Ising model on the square lattice, with J₁, W and h

The infinite square lattice consists of the integer points (x, y), with metric R² = x² + y². Each site has a spin σ = ±1, and H = Σ J σᵢσⱼ + Σ W σᵢσⱼσₖ − Σ h σᵢ, counting each pair once, with couplings labelled by symmetry class. W acts on every image of the right triangle (0,0), (1,0), (0,1) (4 per site).

class | R² | example | pairs per site
1 | 1 | (0,0) to (1,0) | 2

Bound the ground-state energy per site, E₀, for (J₁, W, h) = (3, 1, 9) and (3, −1, 1).

With spatial averages M = ⟨σ⟩, C = ⟨σᵢσⱼ⟩ and T = ⟨σᵢσⱼσₖ⟩, the energy per site is E = 2J₁C₁ + 4WT − hM. An inequality that holds in every state of a small cluster can be averaged over all the cluster's symmetry images. That makes it a linear constraint on these moments in any configuration, periodic or not. Below, a, b, c, … are the values on a cluster's sites, in order, and brackets give the classes of their pairs. Each step adds a constraint that the last optimum violates, and minimizes E again. The steps were picked from a wider search, with the final certificate known.

For (3, 1, 9), E = −9M + 6C₁ + 4T. Term by term, E ≥ −19 at the moments (M, C₁, T) = (1, −1, −1).
On the pair a (0,0), b (1,0) [in class 1], L₁ = ⟨(1−a)(1−b)⟩ = 1 − 2M + C₁ ≥ 0. It was −2 at the last optimum; now linear programming gives E ≥ −10 at (0, −1, −1).
On the right triangle a (0,0), b (1,0), c (0,1), add these lines, whose means follow the arrows:
  b + c → 2M
  ab + ac → 2C₁
  2abc → 2T
Over 2³ states the least sum is −2, so L₂ = 1 + M + C₁ + T ≥ 0. It was −1; now E ≥ −9 at (1/3, −1/3, −1).
On the square a (0,0), b (1,0), c (0,1), d (1,1), add:
  ab + ac + bd + cd → 4C₁
  2(abc + abd + acd + bcd) → 8T
Over 2⁴ states the least sum is −4, so L₃ = 1 + C₁ + 2T ≥ 0. It was −4/3; now E ≥ −7 at (1, 1, −1).
On the sites of L₂, add:
  −(b + c) → −2M
  −(ab + ac) → −2C₁
  2abc → 2T
Over 2³ states the least sum is −2, so L₄ = 1 − M − C₁ + T ≥ 0. It was −2; now E ≥ −13/2 at (1/2, 0, −1/2).
The certificate is E + 13/2 = (35/8)L₁ + (15/8)L₃ + (1/4)L₄, in which no term is negative. From above, a search of periodic cells suggests σ = −1 only at (0,0), with periods (2,0), (0,2) (4-site 2×2 cell). Per cell 4 of 8 pairs are antiparallel, which matches the optimum, so E₀ = −13/2.
Relative to the ordering energy (a uniformly random configuration’s energy minus this one’s), 13/2, the gap went 192%, 54%, 38%, 7.7%, 0, and dropping one constraint reopens it to 131% (L₁), 38% (L₃) or 7.7% (L₄). For general couplings the multipliers are (4J₁ − 4W + 3h)/8 on L₁, (4J₁ + 12W − h)/8 on L₃ and (4W + h − 4J₁)/4 on L₄. Varying h alone, the proof holds for 8 ≤ h ≤ 24. Below 8 the structure is beaten by σ = −1 only where x + y ≡ 0 mod 2 (2-site √2×√2 cell), with moments (0, −1, 0). Above 24 it is beaten by σ = +1 everywhere, with moments (1, 1, 1).

For (3, −1, 1), E = −M + 6C₁ − 4T. With L₁ to L₄, E ≥ −10 at (0, −1, 1).
On the sites of L₂, add:
  −(b + c) → −2M
  ab + ac → 2C₁
  −2abc → −2T
Over 2³ states the least sum is −2, so L₅ = 1 − M + C₁ − T ≥ 0. It was −1; now E ≥ −9 at (−1, −1, 1).
On the sites of L₁, L₆ = ⟨(1+a)(1+b)⟩ = 1 + 2M + C₁ ≥ 0. It was −2; now E ≥ −6 at (0, −1, 0).
The certificate is E + 6 = 4L₅ + (3/2)L₆ + (1/2)(1 + C₁). Take σ = −1 only where x + y ≡ 0 mod 2 (2-site √2×√2 cell). Per cell 4 of 4 pairs are antiparallel, which matches the optimum, so E₀ = −6.
Relative to the ordering energy, 6, the gap went 67%, 50%, 0, and dropping one constraint reopens it to 67% (L₅) or 50% (L₆). The simpler choice of σ = +1 everywhere has moments (1, 1, 1), so the certificate's nonzero terms are L₆ = 4 and 1 + C₁ = 2, and it lies (3/2)·4 + (1/2)·2 = 7 above the lower bound.

The searches whose results were kept took 0.5 s.